The scattering parameter of the potential e^(−r)/r^(3/2) in the d wave, bounded by its Born series

In the continuum in three dimensions, H = −∇² + g v(r) (ħ = 1, mass ½), with v(r) = e^(−r)/r^(3/2). At zero energy and ℓ = 2 the radial function R approaches r² − a/r³. How tightly do N Born terms confine a at g = 50 and g = −16.1, and what changes with ℓ = 3?

Bounds are rounded outwards (lower ones down, upper ones up), as is the limit on the eigenvalues x, but coefficients in formulas go to the nearest. Percentages, except shares of μ, come from the printed numbers.

In the Born series a = m₀g − m₁g² + m₂g³ − …, each order inserts v and the zero-energy Green function min(r, s)²/(5 max(r, s)³) once more. Piecewise Taylor polynomials enclose these nested integrals in 1.8 s:

m₀ = ∫ r⁶ v dr/5 = 189√π/32 ≈ 10.46856
m₁ ≈ 0.05100632, m₂ ≈ 0.0009766468, m₃ ≈ 0.00003073960, m₄ ≈ 1.228293×10⁻⁶, m₅ ≈ 5.595193×10⁻⁸, m₆ ≈ 2.755093×10⁻⁹

These are moments of a positive measure μ on the eigenvalues x of the Birman–Schwinger kernel K = √v (−∇²)⁻¹ √v, and a = ∫ g dμ/(1 + gx). Here Tr K = √π/5 ≈ 0.35449 and Tr K⁵ ≈ 7.6343×10⁻⁷, which exceeds each x⁵, so 0 < x < 1/16.7. For g > −16.7, Jensen's inequality for dμ shows that 10.4686g/(1 + 0.00487234g) is below a for repulsion and above it for attraction. For x dμ it gives a ≤ 10.4686g − 0.0510063g²/(1 + 0.0191476g). For (1 − 16.7x)dμ, whose mean is (m₁ − 16.7m₂)/(m₀ − 16.7m₁) ≈ 0.00360790, it gives a ≥ 10.2333g/(1 + 0.00360790g) + 0.235227g/(1 + 10g/167). With m₀m₂ − m₁² ≈ 0.0076224, m₀m₃ − m₁m₂ ≈ 0.00027198 and m₁m₃ − m₂² ≈ 6.1407×10⁻⁷, the two-point Gauss rule sharpens the first formula to (10.4686g + 0.322533g²)/(1 + 0.0356820g + 0.0000805615g²). Decimals are shown rounded, while these formulas, the Born sums and the bounds use unrounded ones. The tables use such rules for N moments, fixing nodes at the ends of the range as needed (Radau, Lobatto), and gaps are relative to a as found by direct integration.

At g = 50 the series diverges, its radius being below m₂/m₃ ≈ 31.77:
N | Born sum | lower | upper | gap
1 | 523.4 | 131 | 524 | 88%
2 | 395.9 | 420 | 492 | 16%
3 | 518.0 | 436 | 458.3 | 5.0%
4 | 325.9 | 445.4 | 452.6 | 1.6%
5 | 709.7 | 447.7 | 450.1 | 0.53%
6 | −164.5 | 448.48 | 449.28 | 0.18%
7 | 1988 | 448.76 | 449.03 | 0.060%
Direct integration (uncertified) gives 448.90, so the upper bound has 51% of the slack at N = 4.

At g = −16.1 the sector has no bound state, since 16.1 < 16.7:
N | Born sum | lower | upper | gap
1 | −168.5 | −4692 | −168 | 2290%
2 | −181.8 | −537 | −182 | 180%
3 | −185.8 | −281 | −187 | 48%
4 | −187.9 | −230 | −190.2 | 20%
5 | −189.2 | −214 | −192.2 | 11%
6 | −190.2 | −207.7 | −194.0 | 6.9%
7 | −191.0 | −204.7 | −195.5 | 4.7%
Direct integration (uncertified) gives −197.7, so the four-term sum misses by 5.0% and the Gauss rule by 3.8%.

With ℓ = 3, R approaches r³ − a/r⁴:
m₀ = ∫ r⁸ v dr/7 = 19305√π/128 ≈ 267.3220
m₁ ≈ 0.2033041, m₂ ≈ 0.001087131, m₃ ≈ 0.00001211204
Now Tr K = √π/7 ≈ 0.25321 and Tr K³ ≈ 0.000059889, so 0 < x < 1/25. For g > −25, 266.718g/(1 + 0.000671622g) + 0.604263g/(1 + g/25) ≤ a ≤ 267.322g − 0.203304g²/(1 + 0.00534732g). At g = 50 that is 12912 ≤ a ≤ 12966, around the integrated 12949.7, a gap of 0.42% instead of 5.0%. The Gauss rule (267.322g + 3.03182g²)/(1 + 0.0121020g + 5.13705×10⁻⁶ g²) gives a ≥ 12945.8. Numerically, the largest x is 1/32.68 instead of 1/17.52, and its share of μ 0.017% instead of 0.55%.